A local average in the two-species Widom–Rowlinson gas on the Shastry–Sutherland lattice

The infinite Shastry–Sutherland lattice has sites A, B, C and D in each cell (x,y). The bonds are A–B, A–B(−1,0), A–C, A–C(0,−1), A–D(−1,−1), B–C, B–D, B–D(0,−1), C–D, C–D(−1,0) and their translates, where a bare letter means cell 0. Each site is empty (0, with n = 0) or holds a particle a or b (n = 1). cᵢⱼ is 1 for two particles of different species and otherwise 0. The Boltzmann weight has a factor (1 − cᵢⱼ) for each bond and (2/3)^nᵢ for each site. Bound ⟨nᵢ⟩ on site B, averaged over the lattice's symmetries, in any periodic Gibbs state.

Bounds are rounded outwards (lower ones down, upper ones up), and the gaps between them come from the printed numbers.

Averaging over lattice symmetries and permuting the species keeps a state Gibbs. In a Gibbs state any finite set of free sites has Boltzmann probabilities given its boundary (the Dobrushin–Lanford–Ruelle equations), but the boundary's distribution is unknown. So any quantity's average lies between its least and greatest conditional mean, and terms that average to zero by symmetry may be added to it first. The tables give these conditional means, with one boundary state for each distinct row of means, and in each ⟨X⟩ is the wanted average. Boundary states that break an exclusion, or leave the free sites no allowed state, cannot occur and are left out.

Let site 0 = A be free, with the boundary 1 = B, 2 = B(−1,0), 3 = C, 4 = C(0,−1), 5 = D(−1,−1). Take X = n₀ and Y = (n₁ + n₂ + n₃ + n₄ + n₅)/5. By symmetry ⟨X⟩ = ⟨Y⟩.
boundary | odds 0:a:b | X | Y | X − (7/12)(X − Y) | X − (1/7)(X − Y)
00000 | 3:2:2 | 4/7 | 0 | 0.238 | 24/49
0000a | 3:2:0 | 2/5 | 1/5 | 0.283 | 0.371
000aa | 3:2:0 | 2/5 | 2/5 | 0.400 | 0.400
00a0b | 1:0:0 | 0 | 2/5 | 7/30 | 0.057
00aaa | 3:2:0 | 2/5 | 3/5 | 0.517 | 0.429
00abb | 1:0:0 | 0 | 3/5 | 0.350 | 0.086
0aaaa | 3:2:0 | 2/5 | 4/5 | 0.633 | 0.457
0abaa | 1:0:0 | 0 | 4/5 | 0.467 | 0.114
aaaaa | 3:2:0 | 2/5 | 1 | 0.750 | 0.486
ababb | 1:0:0 | 0 | 1 | 0.583 | 0.143
X − (7/12)(X − Y) is least at 00a0b, so ⟨X⟩ ≥ 7/30. X − (1/7)(X − Y) is greatest at 00000, so ⟨X⟩ ≤ 24/49.

Let sites 0 = D(−1,−1) and 1 = A be free, with the boundary 2 = B(−1,−1), 3 = B(−1,0), 4 = C(−1,−1), 5 = C(0,−1), 6 = B, 7 = C. Take X = (n₀ + n₁)/2, Y = (n₂ + n₃ + n₄ + n₅ + n₆ + n₇)/6, V = n₀n₁ and W = (n₂n₄ + n₆n₇)/2. By symmetry ⟨X⟩ = ⟨Y⟩ and ⟨V⟩ = ⟨W⟩.
boundary | odds 00:0a:0b:a0:aa:b0:bb | X | Y | V | W | X − (2/3)(X − Y) + (5/16)(V − W) | X − (2/17)(X − Y) + (1/24)(V − W)
000000 | 9:6:6:6:4:6:4 | 20/41 | 0 | 8/41 | 0 | 0.224 | 917/2091
00000a | 9:6:0:6:4:6:0 | 13/31 | 1/6 | 4/31 | 0 | 0.291 | 0.395
0000aa | 9:6:0:6:4:6:0 | 13/31 | 1/3 | 4/31 | 1/2 | 0.246 | 0.394
000a00 | 9:6:0:6:4:0:0 | 2/5 | 1/6 | 4/25 | 0 | 0.294 | 0.379
000a0a | 9:6:0:6:4:0:0 | 2/5 | 1/3 | 4/25 | 0 | 0.406 | 0.399
000a0b | 3:0:0:2:0:0:0 | 1/5 | 1/3 | 0 | 0 | 0.289 | 0.216
000aaa | 9:6:0:6:4:0:0 | 2/5 | 1/2 | 4/25 | 1/2 | 0.360 | 0.398
000abb | 3:0:0:2:0:0:0 | 1/5 | 1/2 | 0 | 1/2 | 0.244 | 0.214
00a00b | 3:0:2:2:0:0:0 | 2/7 | 1/3 | 0 | 0 | 0.317 | 0.291
00a0bb | 3:0:2:2:0:0:0 | 2/7 | 1/2 | 0 | 1/2 | 0.272 | 0.290
00aa0a | 9:6:0:6:4:0:0 | 2/5 | 1/2 | 4/25 | 0 | 0.517 | 0.418
00aa0b | 3:0:0:2:0:0:0 | 1/5 | 1/2 | 0 | 0 | 0.400 | 0.235
00aaaa | 9:6:0:6:4:0:0 | 2/5 | 2/3 | 4/25 | 1/2 | 0.472 | 0.417
00aabb | 3:0:0:2:0:0:0 | 1/5 | 2/3 | 0 | 1/2 | 0.355 | 0.234
00ab0a | 1:0:0:0:0:0:0 | 0 | 1/2 | 0 | 0 | 0.333 | 0.059
00abaa | 1:0:0:0:0:0:0 | 0 | 2/3 | 0 | 1/2 | 0.288 | 0.058
0a0b00 | 1:0:0:0:0:0:0 | 0 | 1/3 | 0 | 0 | 2/9 | 0.039
0aaa0a | 9:6:0:6:4:0:0 | 2/5 | 2/3 | 4/25 | 0 | 0.628 | 0.438
0aaa0b | 3:0:0:2:0:0:0 | 1/5 | 2/3 | 0 | 0 | 0.511 | 0.255
0aaaaa | 9:6:0:6:4:0:0 | 2/5 | 5/6 | 4/25 | 1/2 | 0.583 | 0.437
0aaabb | 3:0:0:2:0:0:0 | 1/5 | 5/6 | 0 | 1/2 | 0.466 | 0.254
0aab0a | 1:0:0:0:0:0:0 | 0 | 2/3 | 0 | 0 | 0.444 | 0.078
0aabaa | 1:0:0:0:0:0:0 | 0 | 5/6 | 0 | 1/2 | 0.399 | 0.077
a0a0aa | 9:6:0:6:4:0:0 | 2/5 | 2/3 | 4/25 | 1 | 0.315 | 0.396
a0a0bb | 3:0:2:2:0:0:0 | 2/7 | 2/3 | 0 | 1 | 0.227 | 0.289
a0aaaa | 9:6:0:6:4:0:0 | 2/5 | 5/6 | 4/25 | 1 | 0.426 | 0.416
a0aabb | 3:0:0:2:0:0:0 | 1/5 | 5/6 | 0 | 1 | 0.310 | 0.233
a0abaa | 1:0:0:0:0:0:0 | 0 | 5/6 | 0 | 1 | 0.243 | 0.056
aaaaaa | 9:6:0:6:4:0:0 | 2/5 | 1 | 4/25 | 1 | 0.538 | 0.436
aaaabb | 3:0:0:2:0:0:0 | 1/5 | 1 | 0 | 1 | 0.421 | 0.252
aaabaa | 1:0:0:0:0:0:0 | 0 | 1 | 0 | 1 | 0.354 | 0.076
X − (2/3)(X − Y) + (5/16)(V − W) is least at 0a0b00, so ⟨X⟩ ≥ 2/9. X − (2/17)(X − Y) + (1/24)(V − W) is greatest at 000000, so ⟨X⟩ ≤ 917/2091.

Using every such identity gives a linear program for the boundary states' probabilities. Each row below adds one set of free sites, which replaces any that it contains. Gaps are relative to |⟨nᵢ⟩|, which is 0.351 at the Monte Carlo estimate.
region added | unknowns | ⟨nᵢ⟩ ≥ | ⟨nᵢ⟩ ≤ | gap | time
each single site | 36 | 0.235 | 0.449 | 61% | <0.01 s
D(−1,−1), A | 73 | 0.259 | 0.428 | 48% | <0.01 s
B(−1,0), A | 420 | 0.304 | 0.410 | 30% | 0.1 s
D(−1,−1), B(−1,0), A | 468 | 0.310 | 0.399 | 25% | 0.1 s
B(−1,−1), D(−1,−1), A | 1,718 | 0.321 | 0.383 | 18% | 6 s
B(−1,0), D(−1,0), A, C | 2,034 | 0.324 | 0.381 | 16% | 11 s

In row 4, the range is [0.000, 0.488] from one region and its own symmetries alone, [0.274, 0.428] with identities between single sites and [0.304, 0.413] with those between pairs. The largest shifts, in total variation, that each neighbour alone can cause in a site's distribution sum to as much as 5×2/5 = 2.00, so Dobrushin's criterion does not apply. With the weight (2/3)^(nᵢ) changed to w^(nᵢ), row 4 gives [0.238, 0.268] at w = 1/3, [0.280, 0.339] at w = 1/2, [0.328, 0.441] at w = 4/5 and [0.337, 0.462] at w = 7/8.